Resonant atoms and molecules on the dice lattice at filling 1

Each site of the infinite dice lattice (a triangular array of A sites, with a B site in every triangle joined to its corners) holds any number of atoms a and molecules b, with n = n_a + 2n_b. An A site (1/3 of all) has 6 neighbours, and a B site has 3 neighbours.
H = −Σ_⟨ij⟩ K_ij + Σ u_i, with K_ij = a_i†a_j + ½b_i†b_j + h.c. and u = (3/2)n(n − 1) + 3n_b − ¾(b†a² + h.c.).
Bound e, the lowest energy per site at mean density ⟨n⟩ = 1.

Bounds and percentage ranges are rounded outwards (lower ends down, upper ends up). Gaps and other percentages come from the printed numbers.

Anderson's bound writes H as a sum of overlapping cluster Hamiltonians h, each at least its lowest level. A chemical potential handles the density: replacing u by v = u + 1.6n shifts e by 1.6. Each h conserves N = Σ n, so small N can be diagonalized (levels at or near the minimum are rounded down, to certified floors). For the tail of large N, h is bounded by a sum of one-site floors, since ±K_ij ≤ n_i + n_j, and b†a² + h.c. ≤ 4n_b + ¼n_a(n_a − 1) gives u ≥ −(21/16)n + (21/16)n².
A bond, from A to B, has h = −K₁₂ + (1/6)v₁ + (1/3)v₂. On |0, b⟩, |0, a²⟩, |b, 0⟩, |a, a⟩, |a², 0⟩ it is [46/15, −¼√2, −1/2, 0, 0; −¼√2, 31/15, 0, −√2, 0; −1/2, 0, 23/15, 0, −(1/8)√2; 0, −√2, 0, 0.8, −√2; 0, 0, −(1/8)√2, −√2, 31/30]. For N = 0…5 the lowest levels are 0, −0.609, −0.9144, −0.909, −0.59, 0.045. For whole n the floor is 0.21875n² − (457/480)n ≥ 0.6n − 65/24 on A and 0.4375n² − (217/240)n ≥ 0.6n − 151/120 on B, so h ≥ 0.6N − 119/30, which is at least −0.3667 from N = 6 on. So e ≥ −1.6 + 2 × (−0.9144) ≥ −3.429.

For the star of bonds around an A site, let h be u + 1.77n at the centre, plus the mean of 2u + 3.54n − 6K over its 6 neighbours. For N = 0…9 the lowest levels are 0, −1.34, −2.318, −3.044, −3.564, −3.9, −4.0646, −4.0639, −3.902, −3.58, and none is below −3.101 from there to N = 15. For whole n the floor is 1.3125n² − 5.5425n ≥ 0.9n − 7.635 on the centre and 0.4375n² − 0.8475n ≥ 0.9n − 1.745 on each of 6 tips, so h ≥ 0.9N − 18.105, which is at least −3.705 from N = 16 on. The stars add up to H with u replaced by u + 1.77n, so e ≥ −1.77 + 1/3 × (−4.0646) ≥ −3.125.

Trial states bound e from above. The best Gutzwiller product of one-site states that was found has probabilities P(0), P(1), … ≈ 0.194, 0.433, 0.283, 0.078, 0.011, 0.001, <0.001, … with |⟨a⟩| = 1.10 and |⟨b⟩| = 0.06 on A, and 0.347, 0.471, 0.160, 0.021, 0.001, <0.001, … with |⟨a⟩| = 0.90 and |⟨b⟩| = 0.04 on B. From its unrounded amplitudes, on-site energy 0.9967 and hopping −3.9825 give e ≤ −2.985. Products of clusters of 2 and 1 sites, holding 1/6 of the bonds, give −2.990. Those of 3 sites, holding 1/3 of the bonds, give −2.996.

In the table, a cluster's bonds first have equal weights within a class, each with its share of its ends. Then each u, n and bond gets its own weight. The chemical potential is optimized for every entry. Sectors up to the listed N (lower for a row's smaller clusters) are certified one by one, on symmetric states, which hold the lowest level by Perron–Frobenius. Gaps from the reweighted bounds to −2.996 are relative to T = 3.98, the size of the hopping energy in the cluster product.
clusters | sites | N ≤ | states in the largest sector | e ≥ (equal) | e ≥ (reweighted) | gap | seconds
bonds | 2 | 18 | 385 | −3.428 | −3.428 | 11% | 0.3
pairs of adjacent bonds | 3, 3 | 10 | 332 | −3.284 | −3.249 | 6.4% | 0.5
4-rings | 4 | 12 | 1938 | −3.204 | −3.204 | 5.2% | 0.2
stars | 7, 4 | 21 | 117503 | −3.148 | −3.125 | 3.2% | 22

Once averaged over the lattice's symmetries, a state has the same ⟨n⟩, ⟨u⟩ and ⟨K⟩ throughout each class, and reweighting exploits that. The optimum of the equally weighted stars has these uncertified averages:
part | averages | its best share of the class's u or K
α: 1 A site of degree 6 | ⟨n⟩ = 1.27, ⟨u⟩ = 1.55 | 0.99
β: 6 B sites of degree 1 | ⟨n⟩ = 0.82, ⟨u⟩ = 0.50 | 0.99
6 bonds α–β | ⟨K⟩ = 1.96 | 0.99
γ: 1 B site of degree 3 | ⟨n⟩ = 0.91, ⟨u⟩ = 0.67 | 0.01
δ: 3 A sites of degree 1 | ⟨n⟩ = 1.36, ⟨u⟩ = 1.62 | 0.01
3 bonds γ–δ | ⟨K⟩ = 2.14 | 0.01
After reweighting, and leaving out any cluster whose bonds get almost no weight, ⟨u⟩ = 1.63 on A sites, ⟨u⟩ = 0.55 on B sites and ⟨K⟩ = 2.02 on bonds. Leaving the weights of n, of u or of the bonds unoptimized gives −3.140, −3.144 or −3.142. With all weights free, also making equivalent sites agree on every P(n) up to n = 4 adds nothing visible. Thus −3.125 ≤ e ≤ −2.996, and the Gutzwiller bound is too high by 0.27% to 3.6% of T.

With the hopping scaled by s, using reweighted 4-rings:
s | e ≥ | Gutzwiller e ≤
1/4 | −0.386 | −0.248
1/2 | −1.241 | −1.066
3/4 | −2.204 | −2.003
5/4 | −4.223 | −3.990
3/2 | −5.253 | −5.009
2 | −7.331 | −7.071
As e is concave in s, the true hopping energy at s = 1 is at least (−7.331 + 2.996)/1 = −4.335 and at most (−2.996 + 1.241)/0.5 = −3.51.